Cluster expansion of a lattice gas on the honeycomb bilayer: how to share the energy among clusters

The infinite honeycomb bilayer consists of the integer points (x, y, z) with z = 0 or 1 and x − y not divisible by 3, with metric R² = x² + xy + y² + z². Each site has an occupation n = 0 or 1, and H = Σ V nᵢnⱼ + Σ W nᵢnⱼnₖ − Σ μ nᵢ, counting each pair once, with couplings labelled by symmetry class. W₁ acts on every image of the right triangle (1,0,0), (0,1,0), (1,0,1) (3 per site). W₂ acts on every image of the triangle (1,0,0), (2,0,0), (0,1,0) (3 per site).

class | R² | example | pairs per site
1 | 1 | (1,0,0) to (0,1,0), Δz = 0 | 3/2
1′ | 1 | (1,0,0) to (1,0,1), Δz = ±1 | 1/2

Bound the ground-state energy per site, E₀, for (V₁, V₁′, W₁, W₂, μ) = (5, 1, 1, −1, 12), (8, 1, 3, −1, 35) and (4, 3, 1, 1, 24).

With spatial averages θ = ⟨n⟩, P = ⟨nᵢnⱼ⟩ and T = ⟨nᵢnⱼnₖ⟩, the energy per site is E = (3/2)V₁P₁ + (1/2)V₁′P₁′ + 3W₁T₁ + 3W₂T₂ − μθ. If a cluster's energy ε averages to E over its symmetry images, then E₀ ≥ min ε. Equal shares divide each coefficient by the number of such terms in the cluster. Optimized shares, from a linear program, move weight between terms that are congruent under the lattice's symmetries. Consistent marginals also allow differences of congruent products that are not in H, which average to zero too. Every bound is checked exactly on all states. The clusters need not be nested, and a site's letter also stands for its value.

sites | cluster | terms in θ, P₁, P₁′, T₁, T₂ | states up to symmetry
5 | a (1,−1,0), b (1,0,0), c (2,0,0), d (0,1,0), e (1,0,1) | 5, 3, 1, 3, 3 | 16
8 | a (1,−1,0), b (1,0,0), c (2,0,0), d (0,1,0), e (1,−1,1), f (1,0,1), g (2,0,1), k (0,1,1) | 8, 6, 4, 12, 6 | 46
12 | a (1,0,0), b (2,0,0), c (0,1,0), d (2,1,0), e (0,2,0), f (1,2,0), g (1,0,1), k (2,0,1), l (0,1,1), m (2,1,1), o (0,2,1), p (1,2,1) | 12, 12, 6, 24, 12 | 237

The 5-site cluster can be checked by hand. The table below lists its states up to symmetry, with their sums of the terms in θ, P₁, P₁′, T₁, T₂, and their energies.
For (5, 1, 1, −1, 12), equal shares for (θ, P₁, P₁′, T₁, T₂) are (−12/5, 5/2, 1/2, 1, −1), which gives ε₁ ≥ −48/5. Adding (37/30)e + (61/90)(a + c + d) − (49/15)b, which averages to 0, gives ε₁′ ≥ −19/3.
For (8, 1, 3, −1, 35), equal shares are (−7, 4, 1/2, 3, −1), which gives ε₂ ≥ −28. Adding (7/6)e + (20/9)(a + c + d) − (47/6)b, which averages to 0, gives ε₂′ ≥ −121/6.
For (4, 3, 1, 1, 24), equal shares are (−24/5, 2, 3/2, 1, 1), which gives ε₃ ≥ −96/5. Adding (59/30)e + (22/15)(a + c + d) − (191/30)b, which averages to 0, gives ε₃′ ≥ −77/6.

abcde | sums of its terms | 10ε₁ | 18ε₁′ | 2ε₂ | 18ε₂′ | 10ε₃ | 6ε₃′
00000 | 0, 0, 0, 0, 0 | 0 | 0 | 0 | 0 | 0 | 0
00001 | 1, 0, 0, 0, 0 | −24 | −21 | −14 | −105 | −48 | −17
00010 | 1, 0, 0, 0, 0 | −24 | −31 | −14 | −86 | −48 | −20
00011 | 2, 0, 0, 0, 0 | −48 | −52 | −28 | −191 | −96 | −37
00110 | 2, 0, 0, 0, 0 | −48 | −62 | −28 | −172 | −96 | −40
00111 | 3, 0, 0, 0, 0 | −72 | −83 | −42 | −277 | −144 | −57
01000 | 1, 0, 0, 0, 0 | −24 | −102 | −14 | −267 | −48 | −67
01001 | 2, 0, 1, 0, 0 | −43 | −114 | −27 | −363 | −81 | −75
01010 | 2, 1, 0, 0, 0 | −23 | −88 | −20 | −281 | −76 | −75
01011 | 3, 1, 1, 1, 0 | −32 | −82 | −27 | −323 | −99 | −77
01110 | 3, 2, 0, 0, 1 | −32 | −92 | −28 | −313 | −94 | −77
01111 | 4, 2, 1, 2, 1 | −31 | −68 | −29 | −301 | −107 | −73
10110 | 3, 0, 0, 0, 0 | −72 | −93 | −42 | −258 | −144 | −60
10111 | 4, 0, 0, 0, 0 | −96 | −114 | −56 | −363 | −192 | −77
11110 | 4, 3, 0, 0, 3 | −51 | −114 | −38 | −363 | −102 | −73
11111 | 5, 3, 1, 3, 3 | −40 | −72 | −33 | −297 | −105 | −63

For (5, 1, 1, −1, 12), take particles only where x − y + z ≡ 0, 1 mod 3 (4-site cell). Its moments (θ, P₁, P₁′, T₁, T₂) are (1/2, 0, 0, 0, 0), so E₀ ≤ −6. The table gives a lowest state of each cluster under equal shares, and its lower bounds. Gaps, in brackets, are relative to the ordering energy (a uniformly random configuration’s energy minus this one’s), −4 + 6 = 2. Consistent marginals gain nothing over optimized shares on these clusters. An entry “same” repeats the bound to its left.

sites | lowest state | equal | optimized
5 | 10111 | −48/5 (180%) | −19/3 (17%)
8 | 10111011 | −69/8 (131%) | −6
12 | 011001100110 | −6 | same

So E₀ = −6. On 5 sites equal shares pick 10111, which, averaged over the cluster's symmetries, gives ⟨b⟩ = 0 but ⟨e⟩ = 1, although these are congruent.

For (8, 1, 3, −1, 35), take vacancies only where x − y − z ≡ 0 mod 3 (4-site cell). Its moments are (3/4, 1/2, 1/2, 1/4, 1/2), so E₀ ≤ −77/4. Gaps, in brackets, are relative to the ordering energy, −109/8 + 77/4 = 45/8. Consistent marginals gain nothing over optimized shares on these clusters.

sites | lowest state | equal | optimized
5 | 10111 | −28 (156%) | −121/6 (16%)
8 | 10111011 | −207/8 (118%) | −77/4
12 | 011001111111 | −77/4 | same

So E₀ = −77/4.

For (4, 3, 1, 1, 24), take vacancies only at (0,−1,0), (0,1,0), (3,1,0), (1,3,0), (0,−2,1), (−1,0,1), (1,0,1), (2,1,1), (0,2,1), (2,3,1), with periods (−2,4,0), (5,2,0) (32-site cell). Its moments are (11/16, 3/8, 3/8, 3/16, 7/48), so E₀ ≤ −203/16. Gaps, in brackets, are relative to the ordering energy, −75/8 + 203/16 = 53/16. Consistent marginals gain nothing over optimized shares on these clusters.

sites | lowest state | equal | optimized
5 | 10111 | −96/5 (197%) | −77/6 (4.4%)
8 | 10111011 | −135/8 (126%) | −127/10 (0.38%)
12 | 011110101101 | −13 (9.4%) | same

So −127/10 ≤ E₀ ≤ −203/16.

The linear programs for the two largest clusters took 0.05 s on 8 sites and 0.08 s on 12 sites.